Two qubits with XX coupling, and two modes with longitudinal and transverse coupling

With Pauli matrices X, Y, Z and untruncated oscillators a and b, in units of a's quantum,
H = Z₁ + Z₂ + X₁X₂ + a†a + 0.5b†b + 0.3(Z₁ + Z₂)(a + a†) + 0.6X₂(b + b†).
Bound the ground energy E from below, by sums of squares and by constraints on the ground state's moments.

Bounds are rounded outwards (lower ones down, upper ones up). Gaps and percentages come from the printed numbers, unless stated otherwise.

H is real and commutes with Z₁Z₂(−1)^(b†b). A Ritz state with up to 12 quanta gives E ≤ −2.73266685, which is S ≈ 0.497 below the uncoupled level at −2.236. Dropping the squares A†A with A = 0.3(Z₁ + Z₂) + a and 0.5A†A with A = 1.2X₂ + b leaves −0.9 + Z₁ + Z₂ + X₁X₂ − 0.18Z₁Z₂, so E ≥ −3.3161, a gap of 1.2 S.

Any other squares A†A may be dropped too, if what remains acts on the qubits alone. Letting A combine a, a†, b, b† and qubit operators of the same symmetry gives −2.8020, closing 88% of that gap. Further terms in A, the best pair first, with the runners-up in brackets:
Z₁Z₂b and Z₁Z₂b†: −2.7701, 94% closed (in their place, the pair with Z₂b would reach about −2.7737 and that with Y₁Y₂b −2.7788).
X₂a and X₂a†: −2.7456, 98% closed (in their place, the pair with iZ₁Y₂a would reach about −2.7456 and that with iY₂a −2.7467).
iY₂a and iY₂a†: −2.7429, 98% closed (in their place, the pair with iZ₁Y₂a would reach about −2.7443 and that with X₁Z₂a −2.7448).

Pruned and rounded, such a certificate is H = R + Σ Qᵢⱼvᵢ†vⱼ, with Q positive semidefinite and given by its lower triangle:
v = (Z₁, Z₂, X₁X₂, iX₁Y₂, iY₁X₂, Y₁Y₂, a, a†),
Q = [0.143; 0.126, 0.143; −0.102, −0.091, 0.221; 0.126, 0.144, −0.231, 0.284; 0.144, 0.126, −0.244, 0.259, 0.284; 0.091, 0.102, −0.212, 0.244, 0.231, 0.221; 0.278, 0.278, 0.043, 0.048, 0.048, −0.043, 0.989; 0.022, 0.022, −0.043, 0.048, 0.048, 0.043, 0, 0.011].
v = (iY₁, X₂, iY₁Z₂, iZ₁Y₂, b, b†),
Q = [0.036; 0.154, 0.771; 0.052, 0.234, 0.081; 0.127, 0.575, 0.193, 0.475; 0.055, 0.393, 0.084, 0.207, 0.379; 0.055, 0.207, 0.084, 0.207, 0, 0.121].
Expanding reproduces H's terms with oscillators, for example:
Z₁a: 0.278 + 0.022 = 0.3
Z₂a: 0.278 + 0.022 = 0.3
X₂b: 0.393 + 0.207 = 0.6
a†a: 0.989 + 0.011 = 1
b†b: 0.379 + 0.121 = 0.5
iY₁b: −0.055 + 0.055 = 0
X₁X₂a: 0.043 − 0.043 = 0
iX₁Y₂a: −0.048 + 0.048 = 0
iY₁X₂a: −0.048 + 0.048 = 0
Y₁Y₂a: −0.043 + 0.043 = 0
What remains is R = −2.791 + 0.024Z₁ − 0.028Z₂ + 0.038X₁X₂ + 0.036Y₁Y₂ − 0.044Z₁Z₂, whose lowest eigenvalue gives E ≥ −2.84. This short version closes 82% of the first gap.

Allowing every A that is linear in the oscillators is the same as minimizing ⟨H⟩ over moments of degree 2 with all ⟨A†A⟩ ≥ 0, and gives −2.7409. An eigenstate also has ⟨[H, O]⟩ = 0, which that optimum violates. Of the most violated cases, these four gain most, with shares from unrounded bounds:
[H, Z₁X₂b] = −0.6Z₁ − 2iY₁b − 0.5Z₁X₂b + 2iZ₁Y₂b + 0.6i(Z₁Y₂ab + Z₁Y₂a†b) has the mean −0.053. Imposed alone, it closes 21% of what is left.
[H, X₂b] = −0.6 − 0.5X₂b + 2iY₂b + 0.6i(Y₂ab + Y₂a†b) has the mean 0.031. Imposed alone, it closes 9.1% of what is left.
[H, X₁Z₂b] = −0.6iX₁Y₂ − 2iY₂b − 0.5X₁Z₂b + 2iY₁Z₂b + 0.6i(Y₁Z₂ab + Y₁Z₂a†b) − 1.2i(X₁Y₂b² + X₁Y₂b†b) has the mean 0.042. Imposed alone, it closes 8.4% of what is left.
[H, Z₁b²] = −1.2Z₁X₂b − Z₁b² − 2iY₁X₂b² has the mean 0.052. Imposed alone, it closes 5.9% of what is left.
A ground state has ⟨O†[H, O]⟩ ≥ 0 as well, since O cannot lower its energy. The cases that limit the fourth moments are
O = a²: ⟨0.6(Z₁a†²a + Z₂a†²a) + 2a†²a²⟩ ≤ 0.
O = ab: ⟨0.6X₂a†b†a + 0.3(Z₁a†b†b + Z₂a†b†b) + 1.5a†b†ab⟩ ≤ 0.
O = b²: ⟨1.2X₂b†²b + b†²b²⟩ ≤ 0.

In the table O runs over the products whose commutator fits the degree, and ⟨Oᵢ†[H, Oⱼ]⟩ is a positive matrix.
constraints | moments | lower bound | gap/S | time
degree 2: squares | 65 | −2.7409 | 0.017 | 20 ms
and [H, O] | 65 | −2.7338 | 0.0023 | 30 ms
and O†[H, O] | 65 | −2.7338 | 0.0023 | 50 ms
degree 4: squares alone | 291 | −2.7409 | 0.017 | 0.3 s
and O†[H, O] for O = a², ab, b² | 291 | −2.73308 | 8.3e-4 | 0.2 s
and [H, O] | 291 | −2.732713 | 9.3e-5 | 0.3 s
and O†[H, O] | 291 | −2.73266687 | 4.0e-8 | 1 s
Squares of degree 4 alone gain nothing, as their quartic terms cannot cancel. The solver's residuals are bounded with the ground state's ‖aᵏψ‖ ≤ 0.6ᵏ and ‖bᵏψ‖ ≤ 1.2ᵏ, which follow from taking those powers for O. Maximizing ⟨H⟩ under the last row's constraints gives E ≤ −2.7326666 with no trial state.

With ⟨H⟩ held below the Ritz bound, the sixth row encloses these moments of the equal mixture of ground states:
moment | first row's optimum (uncertified) | proved
⟨Z₁⟩ | −0.882 | [−0.8856, −0.8852]
⟨Z₂⟩ | −0.742 | [−0.7652, −0.7642]
⟨X₁X₂⟩ | −0.440 | [−0.4320, −0.4315]
⟨Z₁a⟩ | −0.454 | [−0.4624, −0.4619]
⟨Z₂a⟩ | −0.399 | [−0.4157, −0.4149]
⟨X₂b⟩ | −0.506 | [−0.444, −0.441]
⟨a²⟩ | 0.256 | [0.2630, 0.2634]
⟨a†a⟩ | 0.243 | [0.2504, 0.2509]
⟨b†b⟩ | 0.397 | [0.310, 0.313]